Consistent marginals for the spin-½ Heisenberg triangular tube

Each cell n ∈ ℤ has spins aₙ, bₙ and cₙ of length ½ (ħ = 1), and

H = Σₙ [aₙ·aₙ₊₁ + bₙ·bₙ₊₁ + cₙ·cₙ₊₁ + 0.5 (aₙ·bₙ + bₙ·cₙ + aₙ·cₙ)].

Bound the ground-state energy per cell, e, by requiring a cluster's density matrix to look translation invariant.

Gaps and percentages come from the printed, rounded numbers, unless stated otherwise.

On the consecutive sites a₁, b₁, c₁, a₂, b₂, c₂, a₃, b₃ (written a₁…b₃), sharing each term equally among its copies gives

K = (1/2) (a₁·a₂ + a₂·a₃ + b₁·b₂ + b₂·b₃) + c₁·c₂ + (1/6) (a₁·b₁ + a₂·b₂ + a₃·b₃) + (1/4) (b₁·c₁ + b₂·c₂ + a₁·c₁ + a₂·c₂),

whose translates add up to H. The lowest sectors of K begin at −1.9236 for total spin 0 (14 multiplets), −1.791 for 1 (28) and −1.069 for 2 (20). So e ≥ −1.9236 (bounds are verified and rounded outwards). Averaged over translations, the true state has the same reduced density matrix (marginal) on a₁…b₂ and a₂…b₃, and minimizing ⟨K⟩ under that condition raises the bound to −1.8388. To see what matters, each row below requires one more operator to have the same mean on all its copies in the cluster. Each was picked for its gain and simplicity, from up to 13 tried at that step.

operator | copies' means in the previous optimal density matrix | e ≥ | part of the full gain so far | lost if only this row is dropped (from unrounded values)
aₙ·bₙ | −0.35, −0.15, −0.43 | −1.8487 | 88% | 71%
cₙ·aₙ₊₁ | 0.056, 0.019 | −1.8453 | 92% | 6%
cₙ·bₙ₊₁ | 0.062, 0.019 | −1.8399 | 99% | 6%

The multipliers of these conditions add terms that cancel between translates. Rounded, they give the certificate

K′ = 0.5 a₁·a₂ + 0.5 a₂·a₃ + 0.5 b₁·b₂ + 0.5 b₂·b₃ + c₁·c₂ + 0.5 a₂·b₂ + 0.25 b₁·c₁ + 0.25 b₂·c₂ + 0.25 a₁·c₁ + 0.25 a₂·c₂ + 0.25 c₁·a₂ − 0.25 c₂·a₃ + 0.25 c₁·b₂ − 0.25 c₂·b₃.

The lowest sectors of K′ begin at −1.84132 for total spin 0, −1.838 for 1 and −1.346 for 2. So e ≥ −1.8414. The last row's −1.8399 uses the multipliers before rounding, and the full −1.8388 uses all the conditions, in separate certificates.

Matrix-product states of bond dimension χ give e ≤ −1.105 (χ = 2), −1.322 (χ = 4), −1.426 (χ = 8), −1.444 (χ = 16) and −1.456 (χ = 32). The best product state found has −0.938, so the correlation energy is about 0.518. The table's three lower bounds impose no condition, equal means for the terms of H, and equal marginals. The gap from the third to −1.456 is given relative to the correlation energy.

best cluster tried of each length | states | no condition | terms of H | marginals | gap | time
a₁…a₃ | 128 | −2.075 | −2.074 | −2.068 | 118% | 0.1 s
a₁…b₃ | 256 | −1.9236 | −1.848 | −1.8388 | 74% | 0.1 s
b₁…a₄ | 512 | −1.685 | −1.628 | −1.614 | 31% | 0.1 s
b₁…b₄ | 1024 | −1.674 | −1.621 | −1.608 | 29% | 0.4 s
a₁…b₄ | 2048 | −1.689 | −1.612 | −1.608 | 29% | 1 s
a₁…c₄ | 4096 | −1.722 | −1.608 | −1.608 | 29% | 9 s

Hence −1.608 ≤ e ≤ −1.456. The lower bound comes from the marginals on a₁…c₄, by a separate certificate that is not printed. On a₁…c₄, operators outside H add nothing to the digits of −1.608.

uncertified mean | optimum on 8 spins | on 12 | trial state
aₙ·aₙ₊₁ | −0.476 | −0.473 | −0.416
bₙ·bₙ₊₁ | −0.476 | −0.473 | −0.416
cₙ·cₙ₊₁ | −0.728 | −0.473 | −0.416
aₙ·bₙ | −0.202 | −0.126 | −0.139
bₙ·cₙ | −0.058 | −0.126 | −0.139
aₙ·cₙ | −0.058 | −0.126 | −0.138
cₙ·aₙ₊₁ | 0.052 | 0.095 | 0.096
cₙ·bₙ₊₁ | 0.052 | 0.095 | 0.096

The optimum has entropy 1.67 bits on a₁…b₃ but 3.15 on a₁…b₂, a drop that no translation-invariant state can have. On a₁…c₄ the drop is 2.8 bits.

With coefficient g on O = aₙ·bₙ + bₙ·cₙ + aₙ·cₙ, equal marginals within b₁…b₄ and freshly optimized trial states with χ ≤ 16 give:

g | e ≥ | e ≤ | product state | gap | ⟨O⟩ at the optimum | in the trial state
0.25 | −1.531 | −1.354 | −0.844 | 35% | −0.229 | −0.294
0.5 | −1.608 | −1.444 | −0.938 | 32% | −0.377 | −0.417
0.75 | −1.715 | −1.559 | −1.031 | 30% | −0.475 | −0.502
1 | −1.843 | −1.693 | −1.125 | 26% | −0.542 | −0.564
1.5 | −2.137 | −1.996 | −1.313 | 21% | −0.624 | −0.639